The head of the 1 ← 0 band of ⁷Li²⁰⁹Bi

For the ³Σ⁻ state of ⁷Li²⁰⁹Bi, with electron spin ignored, let ρ = r/(2.713 Å) > 0 be the scaled bond length and z = 1 − 1/ρ. At rotational quantum number J, in cm⁻¹,

H_J = 0.3374(−d²/dρ² + J(J + 1)/ρ²) + V, V = 99400z² − 73000z³ − 116000z⁴ + 3000z⁵ + 1300000z⁶.

The constant B = 0.3374 belongs to the reduced mass 6.7881 u. V was fitted to CCSD(T)/def2-TZVPP energies from 2.29 to 3.37 Å (rms error 2 cm⁻¹ about its unrounded minimum) and made to keep a single well outside that range; the rounded numbers define H_J.

Its eigenvalues are E(v, J), v = 0, 1, …. The R branch has lines R(J) = E(1, J + 1) − E(0, J). Find a J at which they stop rising and turn back, and prove it. All claims are about this model, not about experiment.

Bounds, including derived ones, are rounded outwards (lower ones down, upper ones up). Widths come from the rounded bounds, not all of which are printed.

An uncertified grid solution has rotational constants B₀ = 0.335778 and B₁ = 0.332525. With m = J + 1 the lines are then near 360.97 + 0.668303m − 0.003253m², highest at J ≈ 101.7. The centrifugal term −4Dm³, with D = 0.3374²/99400 = 1.15×10⁻⁶, moves this to 85.8, and the grid's own lines peak at J = 84. A proof needs opposite signs for

R(84) − R(83) = E(1, 85) − E(1, 84) − E(0, 84) + E(0, 83),
R(85) − R(84) = E(1, 86) − E(1, 85) − E(0, 85) + E(0, 84).

Upper bounds alone decide neither. Sharp lower bounds up to v = 1 need a rough one on v = 2. Sturm's theorem gives V ≥ 75000(z + 0.005)² − 8 on z < 1. This Kratzer potential has the exact levels 75000·1.005²·(1 − g/n²) − 8, with g = 75000/0.3374 = 222288.085 and n = v + ½ + √(g + (J + ½)²). Hence E(2, 83) ≥ 3056.7 (n = 481.311378), E(2, 84) ≥ 3109.7 (n = 481.486780), E(2, 85) ≥ 3163.2 (n = 481.664205) and E(2, 86) ≥ 3217.2 (n = 481.843651).

At J = 85, the 2 functions ρ^(529.4 + k) exp(−513ρ), k = 0, 1, have Ritz values θ = 2576.000, 2912.978, rounded up. The residuals (H − θᵢ)φᵢ of the Ritz vectors have the Gram matrix

G ≈ [30.75, −11.34; −11.34, 114.6].

The distances to 3163.2 are d = 587.2, 250.2. Lehmann's lower bounds are the eigenvalues of the matrix form of Temple's formula,

θᵢδᵢⱼ − Gᵢⱼ/√(dᵢdⱼ) ≈ [2575.947, 0.030; 0.030, 2912.520],

namely E(0, 85) ≥ 2575.947 and E(1, 85) ≥ 2912.519.

The table's first two rows take their upper bounds from ρ^529.4 to ρ^530.4, times exp(−513ρ), and each later row adds one power at either end. Widths of enclosures are relative to 2B = 0.6748, the spacing of lines near the band's origin. Bounds that are not printed are kept to 7 decimals. Lehmann's times leave out optimizing the Kratzer potential and the exponents.

lower bounds | width of E(0, 85) | width of E(1, 85) | R(84) − R(83) | R(85) − R(84) | time
Kratzer | 2860% | 7720% | [−72, 72] | [−72, 72] | 200 ms
Lehmann, 2 functions | 7.9% | 68% | [−0.6, 0.6] | [−0.6, 0.6] | 20 ms
Lehmann, 4 functions | 0.048% | 65% | [−0.44, 0.46] | [−0.45, 0.45] | 20 ms
Lehmann, 6 functions | 0.0033% | 0.055% | [0.00761, 0.00848] | [−0.00157, −0.00083] | 40 ms
Lehmann, 8 functions | 1.5×10⁻⁵% | 0.0035% | [0.007993, 0.008037] | [−0.001248, −0.001195] | 30 ms
Lehmann, 10 functions | 1.5×10⁻⁵% | 3.0×10⁻⁵% | [0.0080161, 0.0080167] | [−0.0012201, −0.0012195] | 30 ms

Both signs are first decided with 6 functions. The last row gives

J | E(0, J) | E(1, J + 1) | R(J)
83 | [2467.9744944, 2467.9744945] | [2859.1455624, 2859.1455626] | [391.1710679, 391.1710682]
84 | [2521.6847041, 2521.6847042] | [2912.8637885, 2912.8637887] | [391.1790843, 391.1790846]
85 | [2575.9693283, 2575.9693284] | [2967.1471929, 2967.1471931] | [391.1778645, 391.1778648]

So the R branch of ⁷Li²⁰⁹Bi turns back at J = 84, about 30.2 cm⁻¹ above the band's origin. The rigid estimate 101.7 is 18 lines too late, and the corrected one, 85.8, is 2 lines too late.

Gaps and ratios use the printed bounds unless stated. Intermediate decimals and uncertified values are each rounded from full precision.